Rydberg blockade on a king's graph with vacancies (50 atoms), at detuning Δ = 0

50 atoms sit on a square grid of spacing 1 (dots are empty):
  1  2  3  4  .  5  6  7
  .  .  .  8  9 10 11 12
 13 14 15 16  . 17 18 19
 20 21 22 23 24  .  . 25
 26 27  . 28 29 30 31 32
 33 34 35 36 37 38 39  .
 40 41  . 42 43  . 44 45
  .  . 46  . 47 48 49 50
A radius of 1.6 blockades 125 pairs. No such pair may be doubly excited. In units of half the Rabi frequency, H = −Σ σˣᵢ − Δk on the allowed configurations, where k counts excited atoms and Δ = 0. Bound the lowest energy E₀.

Bounds, including those on Hψ/ψ, ⟨k⟩ and the cliques' levels, are rounded outwards (lower ones down, upper ones up). Widths come from the printed bounds.

Keeping the blockade only inside the cliques {1,2}, {3,4,8}, {5,9,10}, {6,7,11,12}, {13,14}, {15,16,22,23}, {17,24}, {18,19,25}, {20,21,26,27}, {28,35,36}, {29,30,37,38}, {31,32,39}, {33,34,40,41}, {42,46}, {43,47,48}, {44,45,49,50} enlarges the space, which can only lower the energy. Each clique is then a superatom whose drive grows as √size, with lowest level −√4 = −2, −√3 > −1.733 and −√2 > −1.415, so E₀ ≥ −6×2 − 6×1.733 − 4×1.415 = −28.058. Keeping it inside the larger parts {1…25} and {26…50}, with 16,939 and 12,574 states, certified diagonalization gives E₀ ≥ −12.169 − 11.812 = −23.981.

Off-diagonal elements are ≤ 0, so E₀ ≥ min Hψ/ψ for any ψ > 0 (Barta). The N(k) configurations with k excitations leave at most F(k) atoms free to be excited. Take ψ = 0.58ᵏ. Then Hψ/ψ (last column) is lowest for an excited set that leaves the most free:
k | N | F | −k/0.58 − 0.58F ≥
0 | 1 | 50 | −29
1 | 50 | 48 | −29.57
2 | 1100 | 45 | −29.55
3 | 14,075 | 42 | −29.54
4 | 116,709 | 39 | −29.52
5 | 661,777 | 36 | −29.51
6 | 2,640,850 | 33 | −29.49
7 | 7,525,028 | 30 | −29.47
8 | 15,391,061 | 27 | −29.46
9 | 22,558,132 | 24 | −29.44
10 | 23,516,188 | 21 | −29.43
11 | 17,200,841 | 18 | −29.41
12 | 8,633,840 | 15 | −29.39
13 | 2,867,229 | 12 | −29.38
14 | 591,856 | 8 | −28.78
15 | 67,590 | 4 | −28.19
16 | 3226 | 0 | −27.59
So this ψ gives E₀ ≥ −29.57. From above, ψ = 0.5ᵏ weights the rows by N×0.25ᵏ, mostly k = 2 (2.4%), k = 3 (7.7%), k = 4 (16.0%), k = 5 (22.6%), k = 6 (22.6%), k = 7 (16.1%), k = 8 (8.2%) and k = 9 (3.0%). The unrounded weights give ⟨k⟩ ≥ 5.558, so E₀ ≤ −(2/0.5)⟨k⟩ ≤ −22.23.

Now let ψ be any function of k. Barta gives E₀ ≥ −29.45 if every ratio r(k) = ψ(k+1)/ψ(k) has F(k)r(k) ≤ 29.45 − k/r(k−1). Rounding each down:
  r(0) = 29.45/50 → 0.589
  r(1) = (29.45 − 1/0.589)/48 → 0.578
  r(2) = (29.45 − 2/0.578)/45 → 0.577
  r(3) = (29.45 − 3/0.577)/42 → 0.577
  then 0.577, 0.577, 0.577, 0.577, 0.577, 0.577, 0.577, 0.576, 0.574, 0.566, 0.589, 0.995
and finally 29.45 − 16/0.995 ≈ 13 ≥ 0. This is a tridiagonal eigenproblem with squared off-diagonals (k+1)F(k) = 50, 96, 135, 168, 195, 216, 231, 240, 243, 240, 231, 216, 195, 168, 120, 64. Rayleigh's upper bound replaces F(k) by its mean (k+1)N(k+1)/N(k), giving 50, 88.0, 115, 133, 142, 144, 140, 131, 119, 104, 88.5, 72.3, 56.1, 40.5, 25.7, 12.2.

Barta's and Rayleigh's bounds, each optimized separately, with parameters counted after symmetry and widths relative to the 22.25 that driving provably gains:
  ψ(k), from the two tridiagonal eigenvalues (16 parameters): [−29.45, −22.25], 32%
The larger parts do better from below, and narrow that to [−23.981, −22.25], 7.8%.

Elsewhere ψ(k) gives [−10.96, −9.76] at Δ = −4, [−50.61, −39.05] at Δ = 2 and [−323.17, −320.61] at Δ = 20. For large Δ the ends approach −16Δ − 64/Δ and −16Δ − 12.2/Δ.